Weighted clusters for the spin-1/2 Heisenberg model on a modulated diamond lattice, J = (1, −0.5, 0.5)

Spins 1/2 sit on an infinite diamond lattice with a periodic pattern of couplings. Its 3D cell has eight sites (A1 to A4, B1 to B4), and A3(0,0,1) is A3 shifted by (0,0,1) cells. Each cell's 16 bonds form three symmetry classes:
class 1, J₁ = 1: A1–A2, A1–A3(0,0,1), A2–A4, A3–A4 (making chains)
class 2, J₂ = −0.5: A1–B1, A1–B4(0,−1,1), A2–B2(−1,0,0), A2–B3(−1,0,1), A3–B2, A3–B3, A4–B1(0,1,0), A4–B4 (making chains)
class 3, J₃ = 0.5: B1–B2, B1–B3(0,−1,1), B2–B4(1,−1,0), B3–B4(1,0,0) (making chains)
H = Σ J Sᵢ·Sⱼ counts each bond once, with ħ = 1. Bound the ground-state energy per site, e.

Bounds are rounded outwards (lower ones down, upper ones up). Unless stated otherwise, gaps and percentages come from the printed numbers.

Let c₁, c₂, c₃ be the means of ⟨S·S⟩ over each class. Then e = 0.5 c₁ − 0.5 c₂ + 0.25 c₃. Adding angular momenta shows −c₂ ≥ −1/4 on a bond, 2c₁ ≥ −1 on a two-arm star (A1, A2, A3(0,0,1)) and 2c₃ ≥ −1 on a two-arm star (B1, B2, B3(0,−1,1)). Multiplying by 0.5, 0.25 and 0.125 and summing gives e ≥ −0.5000.

Any state bounds e from above. These repeat a unit along the given cell vectors, perhaps with commuting or disjoint gates on top, so that interval arithmetic can evaluate them on the infinite lattice.
optimized unit | repeated by | e ≤
eight unentangled spins | (1,0,0) (0,1,0) (0,0,1) | −0.3125 + 10⁻⁶
eight spins with 16 commuting gates exp(−iθSᶻSᶻ), one a bond, in local axes | (1,0,0) (0,1,0) (0,0,1) | −0.3849
two 12-site clusters | (1,0,0) (0,2,−1) (0,1,1) | −0.3835
two 12-site clusters joined by two 4-site gates | (1,0,0) (0,2,−1) (0,1,1) | −0.3897

For Anderson's cluster bound, spread one cell's total couplings, 4 for c₁, −4 for c₂ and 2 for c₃, over the matching terms in a cluster, to make an operator W. Averaged over its symmetry copies, ⟨W⟩ = 8e in the ground state, so e ≥ λ/8 for its lowest eigenvalue λ. The weights can be tuned, and other terms added with weights that cancel over equivalent places, since neither changes that average. These are five of 46 clusters tried with tuned weights, each the best trade-off of bound and simplicity in its size range, except V, picked as a weaker contrast:
I, a class-2 bond with four of its six neighbours: A1, B1, A2, A3(0,0,1), B2, B3(0,−1,1)
II, a class-2 bond with five of its six neighbours and one further site: A1, B1, A2, A3(0,0,1), A4(0,−1,0), B2, B3(0,−1,1), A4
III, a class-2 bond with its six neighbours and two further sites: A1, B1, A2, A3(0,0,1), A4(0,−1,0), B2, B3(0,−1,1), B4(0,−1,1), A3, A4
IV, B1 with its four neighbours and eight further sites: B1, A1, A4(0,−1,0), B2, B3(0,−1,1), A2, A2(0,−1,0), A2(1,0,0), A2(1,−1,0), A3(0,−1,0), A3(0,0,1), B4(1,−1,0), B4(1,−1,1)
V, A1 with its four neighbours and eight further sites: A1, A2, A3(0,0,1), B1, B4(0,−1,1), A4(0,−1,0), A4(0,−1,1), A4, A4(0,0,1), B2(−1,0,0), B2(0,0,1), B2, B2(−1,0,1)

The table has certified lower bounds on e, with the number of free weights in brackets. The gap is from a row's best bound to the best trial state's energy, relative to that energy's magnitude, 0.3897.
cluster | sites | bonds by class | equal weights | tuned weights | added pair terms | added four-site terms | gap | seconds
I | 6 | 2+1+2 | −0.4478 | −0.4478 (2) | none free | none free | 15% | <0.1
II | 8 | 3+2+2 | −0.4813 | −0.4449 (4) | −0.4366 (9) | −0.4365 (15) | 12% | 0.1
III | 10 | 4+4+2 | −0.4546 | −0.4374 (7) | −0.4284 (19) | not run | 9.9% | 0.2
IV | 13 | 4+4+4 | −0.4547 | −0.4352 (3) | −0.4293 (13) | not run | 10% | 1
V | 13 | 4+6+2 | −0.4887 | −0.4664 (3) | −0.4621 (12) | not run | 19% | 1
On III, tuned weights close 27% of the gap from −0.4546 and added pair terms 14%. The 10 sites of III beat the 13 of V by 0.0337.

Number the sites of IV from 1 to 13. Each row's terms share its weight evenly.
for | terms | equal weight | mean in a ground state of that W | tuned weight
c₁ | 2–6, 3–7 | 2 | −0.489 | 2
c₁ | 2–11, 3–10 | 2 | −0.489 | 2
c₂ | 1–2, 1–3 | −2 | 0.179 | −3.8
c₂ | 4–8, 5–9 | −2 | 0.232 | −0.2
c₃ | 1–4, 1–5 | 1 | −0.300 | 1.7
c₃ | 4–12, 5–13 | 1 | −0.556 | 0.3
Equal weights let c₃ be −0.556 on 4–12 but −0.300 on the equivalent 1–4. Tuning gives these two terms the weights 0.15 and 0.85, and both means become −0.415 in a mixture of the tuned W's lowest states. For total Sᶻ = 1/2, 3/2, 5/2, 7/2, 9/2, W's lowest levels are −3.4816, −3.4816, −3.4210, −3.3170, −2.2408, and no other sector goes below the least of them. With these rounded weights, interval Cholesky factorization proves W ≥ −3.4816, so e ≥ −0.4352.

That optimum still tells apart operators that the lattice makes equivalent. Added terms equalize the sets (a), (b) and (c) in turn, each the best of up to four tried, using five of the ten further free weights.
set | added terms | mean just before its turn | weight
(a) | S·S on 1–8, 1–9 | −0.150 | 0.53
(a) | S·S on 2–5, 3–4 | −0.198 | −0.26
(a) | S·S on 10–12, 11–13 | −0.259 | −0.27
(b) | S·S on 2–13, 3–12 | 0.149 | −0.67
(b) | S·S on 4–9, 5–8 | 0.194 | 0.28
(b) | S·S on 4–10, 5–11 | 0.186 | 0.39
(c) | S·S on 2–3 | 0.124 | −0.18
(c) | S·S on 8–11, 9–10 | 0.200 | 0.18
The six earlier weights are now 2.04, 1.96, −3.83, −0.17, 1.85, 0.15. With this rounding, W ≥ −3.4431, so e ≥ −0.4304, a gain of 0.0048. With unrounded weights, the three steps bring 35%, 36% and 29% of the gain. The table's −0.4293 comes from a separate certificate, with all 13 free weights tuned to seven decimals.

The best lower bound is the table's entry for III with added pair terms, whose certificate isn't printed. So −0.4284 ≤ e ≤ −0.3897, which is 0.0772 to 0.1159 below the unentangled state's −0.3125. Quantum Monte Carlo on 1728 sites at temperature 1/40 gives an uncertified −0.3956 ± 0.0001, 85% of the way from the lower bound to the upper.
uncertified mean | optimum of cluster III | best trial state | difference × coefficient in e
c₁ | −0.4320 | −0.4104 | 0.0108
c₂ | 0.2049 | 0.1763 | 0.0143
c₃ | −0.4395 | −0.3858 | 0.0134
The last column adds up to 0.0385, which differs from cluster III's gap of 0.0387 owing to rounding.

Retuning cluster IV, without added terms, at other values of J₃ gives these bounds, beside its uncertified means:
J₃ | e ≥ | c₁ | c₂ | c₃
−0.1 | −0.3609 | −0.48 | 0.22 | 0.21
0.1 | −0.3604 | −0.48 | 0.22 | −0.26
0.3 | −0.3949 | −0.47 | 0.20 | −0.39
0.7 | −0.4775 | −0.48 | 0.18 | −0.43
0.9 | −0.5208 | −0.48 | 0.17 | −0.44
1.3 | −0.6092 | −0.48 | 0.16 | −0.45
Used as a trial state at another J₃, the original ground state has energy e + (0.5 c₃)(J₃ − 0.5), which can't be below that row's bound. Since e ≤ −0.3897, J₃ = 1.3 gives c₃ ≥ (−0.6092 + 0.3897)/0.4 ≥ −0.549 and J₃ = 0.1 gives c₃ ≤ (−0.3604 + 0.3897)/(−0.2) ≤ −0.146.